Classical Heisenberg spins on the simple cubic lattice, with J₁, J₂, J₃, J₄ and J₆

The infinite simple cubic lattice consists of the integer points (x, y, z), with metric R² = x² + y² + z². Each site has a classical unit vector S in three dimensions, and H = Σ J Sᵢ·Sⱼ, counting each pair once, with couplings labelled by symmetry class.

class | R² | example | pairs per site
1 | 1 | (0,0,0) to (1,0,0) | 3
2 | 2 | (0,0,0) to (1,1,0) | 6
3 | 3 | (0,0,0) to (1,1,1) | 4
4 | 4 | (0,0,0) to (2,0,0) | 3
6 | 6 | (0,0,0) to (2,1,1) | 12

Bound the ground-state energy per site, E₀, for (J₁, J₂, J₃, J₄, J₆) = (20, 10, 17, 11, 6), (4, 4, 4, 4, 3), (5, −3, 1, 2, 2) and (4, 3, −4, 2, 2).

Decimal bounds are rounded outwards (lower ones down, upper ones up). The field that saturates the spins is rounded up, and gaps come from the printed bounds.

The Luttinger–Tisza method relaxes |S| = 1 on every site to ⟨|S|²⟩ = 1 on average. The energy is then a quadratic form in Fourier modes, so E₀ ≥ min λ(k), where λ is Λ = ½ Σ J e^(ik·r), summed over the separations r. Here k·r = ux + vy + wz.
Λ = J₁(cos u + cos v + cos w) + 2J₂(cos u cos v + cos u cos w + cos v cos w) + 4J₃ cos u cos v cos w + J₄(cos 2u + cos 2v + cos 2w) + 4J₆(cos 2u cos v cos w + cos u cos 2v cos w + cos u cos v cos 2w)

Symmetric points of the zone give:
k₁ = (0°, 0°, 0°): 3J₁ + 6J₂ + 4J₃ + 3J₄ + 12J₆
k₂ = (180°, 0°, 0°): J₁ − 2J₂ − 4J₃ + 3J₄ − 4J₆
k₃ = (180°, 180°, 0°): 4J₃ + 3J₄ − J₁ − 2J₂ − 4J₆
k₄ = (180°, 180°, 180°): 6J₂ + 3J₄ + 12J₆ − 3J₁ − 4J₃

For (20, 10, 17, 11, 6), in terms of each class's mean C = ⟨Sᵢ·Sⱼ⟩, the energy per site is E = 60C₁ + 60C₂ + 68C₃ + 33C₄ + 72C₆ ≥ −293. A squared sum of the spins a, b, c, … of a cluster is never negative, and averaging it over the cluster's symmetry images constrains these means. Brackets give the classes of its pairs. Elaborate squares can do better than simple ones, but are listed only where they match the best bound from λ.
On the tetrahedron a (−1,0,0), b (1,0,0), c (0,−1,1), d (0,1,1) [ac, ad, bc, bd in class 3; ab, cd in 4], ⟨|a + b + c + d|²⟩ = 4 + 8C₃ + 4C₄, so L₁ = 1 + 2C₃ + C₄ ≥ 0.
On the 6-site cluster a (0,0,0), b (1,0,0), c (2,0,0), d (0,1,1), e (1,1,1), f (2,1,1) [ab, bc, de, ef in 1; ad, be, cf in 2; ae, bd, bf, ce in 3; ac, df in 4; af, cd in 6], ⟨|a + b + c + d + e + f|²⟩ = 6 + 8C₁ + 6C₂ + 8C₃ + 4C₄ + 4C₆, so L₂ = 3 + 4C₁ + 3C₂ + 4C₃ + 2C₄ + 2C₆ ≥ 0.
On a (−1,−1,−1), b (0,0,0), c (1,0,0), d (0,1,0), e (0,0,1) [bc, bd, be in 1; cd, ce, de in 2; ab in 3; ac, ad, ae in 6], ⟨|2a + b + c + d + e|²⟩ = 8 + 6C₁ + 6C₂ + 4C₃ + 12C₆, so L₃ = 4 + 3C₁ + 3C₂ + 2C₃ + 6C₆ ≥ 0.
On a (0,0,0), b (1,1,0), c (2,1,1), d (1,2,1), e (0,0,2) [ab, bc, bd, cd in 2; ae in 4; ac, ad, be, ce, de in 6], L₄ = ⟨|a + b + c + d + e|²⟩ = 5 + 8C₂ + 2C₄ + 10C₆ ≥ 0.
On a (0,1,0), b (2,1,0), c (1,2,0), d (0,0,1), e (2,0,1), f (1,2,2) [ac, ad, bc, be in 2; ab, cf, de in 4; ae, af, bd, bf, cd, ce, df, ef in 6], ⟨|a + b + c + d + e + f|²⟩ = 6 + 8C₂ + 6C₄ + 16C₆, so L₅ = 3 + 4C₂ + 3C₄ + 8C₆ ≥ 0. So E + 69 = (130/19)L₁ + (204/19)L₂ + (108/19)L₃ + (16/19)L₄ + L₅ ≥ 0.
In floating point, λ = 293, −59, 37, 37 at the symmetric points. The least found is −59, at k₂. A grid of N steps along each reciprocal period misses at most B(2π/N)²/8, where B sums bounds on Λ's second derivatives in those phases. With B = 948, the grids N = 8, 64, 8192 (refined only where needed, in interval arithmetic) each have the least λ = −59, and so prove E₀ ≥ −132.1, −60.2, −59.0001, in 0.2 s.
Collinear spins at azimuth k·r on the site at r, with k = (180°, 0°, 0°), all at polar angle 90° (as whenever none is given), have C = (1/3, −1/3, −1, 1, −1/3) and E = −59. So −59.0001 ≤ E₀ ≤ −59. Relative to the size of the upper bound, the gaps were 397% (bonds), 17% (squares) and 0.00017% (Luttinger–Tisza, all from the grid and rounding). The lower bound used only ⟨|S|²⟩ = 1, so it holds for every mode. The uniform mode has eigenvalue 293, so at magnetization M, E ≥ −59.0001 + 352.0001M², and a field h ≥ 704.01, which adds −hM, saturates the spins.

For (4, 4, 4, 4, 3), E = 12C₁ + 24C₂ + 16C₃ + 12C₄ + 36C₆ ≥ −100. Better, E + 74/3 = (172/57)L₁ + (28/19)L₂ + (116/57)L₃ + (58/57)L₄ + (4/3)L₅ ≥ 0.
Here λ = 100, −20, 4, 44 at the symmetric points. A numerical search suggests the line k = (q, 0, 0). Along it, with t = cos q, λ = 32t² + 60t + 8, which is least at t = −15/16, where it is −161/8. The least found is −161/8, at k = (159.6°, 0°, 0°). With B = 372, the grids N = 8, 64, 8192 have the least λ = −20, −20.1191, −20.1250, and so prove E₀ ≥ −48.7, −20.57, −20.1251, in 0.4 s.
Coplanar spins with k = (159.6°, 0°, 0°) have C = (0.3542393, −0.2915213, −0.9372820, 0.9189984, −0.3725230) and E ≤ −20.1249. So −20.1251 ≤ E₀ ≤ −20.1249. The gaps were 397% (bonds), 23% (squares) and 0.00099% (Luttinger–Tisza, all from the grid and rounding).

For (5, −3, 1, 2, 2), E = 15C₁ − 18C₂ + 4C₃ + 6C₄ + 24C₆ ≥ −67.
On a (2,0,−1), b (0,−1,0), c (1,0,0), d (0,1,0), e (2,0,1) [ac, bc, cd, ce in 2; ae, bd in 4; ab, ad, be, de in 6], ⟨|a + b − 2c + d + e|²⟩ = 8 − 16C₂ + 4C₄ + 8C₆, so L₆ = 2 − 4C₂ + C₄ + 2C₆ ≥ 0.
On the centred triangle a (0,1,−1), b (−1,−1,0), c (0,0,0), d (1,0,1) [ac, bc, cd in 2; ab, ad, bd in 6], ⟨|a + b − c + d|²⟩ = 4 − 6C₂ + 6C₆, so L₇ = 2 − 3C₂ + 3C₆ ≥ 0.
On the sites of L₃, ⟨|a + 2b + c + d + e|²⟩ = 8 + 12C₁ + 6C₂ + 4C₃ + 6C₆, so L₈ = 4 + 6C₁ + 3C₂ + 2C₃ + 3C₆ ≥ 0.
On the sites of L₆, L₉ = ⟨|a + b − c + d + e|²⟩ = 5 − 8C₂ + 4C₄ + 8C₆ ≥ 0.
On the rectangle a (0,0,0), b (1,1,0), c (0,0,1), d (1,1,1) [ac, bd in 1; ab, cd in 2; ad, bc in 3], ⟨|b + d − a − c|²⟩ = 4 + 4C₁ − 4C₂ − 4C₃, so L₁₀ = 1 + C₁ − C₂ − C₃ ≥ 0. So E + 381/16 = (15/4)L₆ + (13/8)L₇ + (19/8)L₈ + (9/16)L₉ + (3/4)L₁₀ ≥ 0.
Here λ = 31, 5, 3, −7 at the symmetric points. A numerical search suggests the line k = (180°, 180°, q). Along it, with t = cos q, λ = 20t² + 5t − 22, which is least at t = −1/8, where it is −357/16. The least found is −22.3125, at k = (180°, 180°, 97.2°). With B = 231, the grids N = 8, 64, 8192 have the least λ = −22, −22.2979, −22.3125, and so prove E₀ ≥ −39.9, −22.58, −22.3126, in 0.4 s.
Coplanar spins with k = (180°, 180°, 97.2°) have C = (−0.7084444, 0.4168888, −0.1253332, 0.3438056, −0.2393056) and E ≤ −22.3124. So −22.3126 ≤ E₀ ≤ −22.3124. The gaps were 200% (bonds), 6.7% (squares) and 0.00090% (Luttinger–Tisza, all from the grid and rounding).

For (4, 3, −4, 2, 2), E = 12C₁ + 18C₂ − 16C₃ + 6C₄ + 24C₆ ≥ −76.
On the square a (0,0,0), b (1,0,0), c (0,1,0), d (1,1,0) [ab, ac, bd, cd in 1; ad, bc in 2], ⟨|a + b + c + d|²⟩ = 4 + 8C₁ + 4C₂, so L₁₁ = 1 + 2C₁ + C₂ ≥ 0.
On a (1,−1,−1), b (1,0,0), c (0,1,0), d (2,1,0), e (0,0,1), f (2,0,1) [ab, bc, bd, be, bf, ce, df in 2; cd, ef in 4; ac, ad, ae, af, cf, de in 6], ⟨|2a + 2b + c + d + e + f|²⟩ = 12 + 28C₂ + 4C₄ + 20C₆, so L₁₂ = 3 + 7C₂ + C₄ + 5C₆ ≥ 0.
On the sites of L₂, ⟨|d + 2e + f − a − 2b − c|²⟩ = 12 + 16C₁ − 12C₂ − 16C₃ + 4C₄ − 4C₆, so L₁₃ = 3 + 4C₁ − 3C₂ − 4C₃ + C₄ − C₆ ≥ 0.
On a (0,0,−1), b (1,0,0), c (0,1,0), d (1,1,0), e (2,1,0), f (1,2,0), g (0,0,1) [bd, cd, de, df in 1; ab, ac, bc, be, bg, cf, cg, ef in 2; ad, dg in 3; ag, bf, ce in 4; ae, af, eg, fg in 6], ⟨|b + c + 2d − a − e − f − g|²⟩ = 10 − 8C₂ − 8C₃ − 2C₄ + 8C₆, so L₁₄ = 5 − 4C₂ − 4C₃ − C₄ + 4C₆ ≥ 0. So E + 28 = (2/5)L₁₁ + (22/5)L₁₂ + (14/5)L₁₃ + (6/5)L₁₄ ≥ 0.
Here λ = 44, 12, −28, 52 at the symmetric points. The least found is −28, at k₃.
Collinear spins with k = (180°, 180°, 0°) have C = (−1/3, −1/3, 1, 1, −1/3) and E = −28. So E₀ = −28. The gaps were 171% (bonds) and 0 (squares).